A waveguide of width 4 with one bulge

x | 0 | 1 | 7 | 9 | 13 | 15 | 17
ceiling | 4 | 4 | 5 | 7 | 5 | 1 | 3
floor | 0 | −1 | 0 | 1 | 0 | −1 | −1

Two hard walls run straight between these heights, and level beyond them. Bound the eigenvalues λₙ of −∇² below the continuum.

Bounds are rounded outwards (lower ones down, upper ones up), and all levels with the potential V are rounded down. Gaps and percentages come from the printed numbers.

The continuum's edge is π²/16 = 0.6168503. A cross-section of width w costs at least V = π²/w², so the lowest level of −f″ + Vf is a lower bound. Trial states f(x) times the local transverse ground state instead see W = V + (π²(a² + ab + b²)/3 + (a − b)²/4)/w², where a and b are the floor's and ceiling's slopes. So every level of −f″ + Wf is an upper bound (Born–Huang).

x | w | a, b | Ww²
0 to 1 | 4 to 5 | −1, 0 | 4π²/3 + 1/4 = 13.41
1 to 7 | 5 | 1/6, 1/6 | 37π²/36 = 10.14
7 to 9 | 5 to 6 | 1/2, 1 | 19π²/12 + 1/16 = 15.69
9 to 13 | 6 to 5 | −1/4, −1/2 | 55π²/48 + 1/64 = 11.32
13 to 15 | 5 to 2 | −1/2, −2 | 11π²/4 + 9/16 = 27.70
15 to 17 | 2 to 4 | 0, 1 | 4π²/3 + 1/4 = 13.41

At the energy edge − κ², the solution that decays on the left starts with f′/f = κ. By Sturm, a level lies lower exactly if f has a node or ends with f′/f < −κ. In unit steps, integrate with each step's least V at κ = 0.5, and with its largest W at κ = 0.36. The integration carries unrounded values.

to x | w there | least V | f′/f | largest W | f′/f
1 | 5 | 0.395 | 0.353 | 0.838 | 0.510
2 | 5 | 0.395 | 0.282 | 0.406 | 0.280
3 | 5 | 0.395 | 0.242 | 0.406 | 0.152
4 | 5 | 0.395 | 0.218 | 0.406 | 0.059
5 | 5 | 0.395 | 0.202 | 0.406 | −0.023
6 | 5 | 0.395 | 0.191 | 0.406 | −0.110
7 | 5 | 0.395 | 0.184 | 0.406 | −0.218
8 | 11/2 | 0.326 | 0.120 | 0.628 | −0.106
9 | 6 | 0.274 | 0.022 | 0.519 | −0.084
10 | 23/4 | 0.274 | −0.072 | 0.343 | −0.259
11 | 11/2 | 0.299 | −0.153 | 0.374 | −0.514
12 | 21/4 | 0.326 | −0.230 | 0.411 | −1.256
13 | 5 | 0.358 | −0.311 | 0.453 | node
14 | 7/2 | 0.395 | −0.409 | 2.262 | –
15 | 2 | 0.806 | −0.038 | 6.926 | –
16 | 3 | 1.097 | 0.572 | 3.352 | –
17 | 4 | 0.617 | 0.525 | 1.490 | –

The first ends above −0.5 with no node, so no level is below 0.3668. The second has a node, so λ₁ ≤ 0.4873. These and finer steps give these levels, where with V only the first is a bound:

step | levels with V | with W
1 | 0.3715, 0.4921 | 0.4814, 0.5915
1/4 | 0.3848, 0.5047 | 0.4681, 0.5694
1/32 | 0.3887, 0.5086 | 0.4644, 0.5641

Cutting off a lead 1.5 widths down with a Robin wall of coefficient κ leaves a tail that costs at least its threshold minus κ². So λₙ is at least the smaller of that and the cut region's n-th level, which finite elements bound by Lehmann–Goerisch. The same functions, with tails that decay at the rate κ, give upper bounds. Binding is the edge minus the upper bound.

n | κ | lower | upper | binding/edge | gap/binding
1 | 0.4223 | 0.438473 | 0.438476 | 28.9% | 0.0017%
2 | 0.2803 | 0.538216 | 0.538221 | 12.7% | 0.0064%

Neumann cuts at x = 0 and 17 leave level 3 at or above 0.7238, so exactly two levels lie below the edge. Of the binding energies of the first two, in steps of 1/32, V gives 128% and 138%, and W gives 85% and 67%.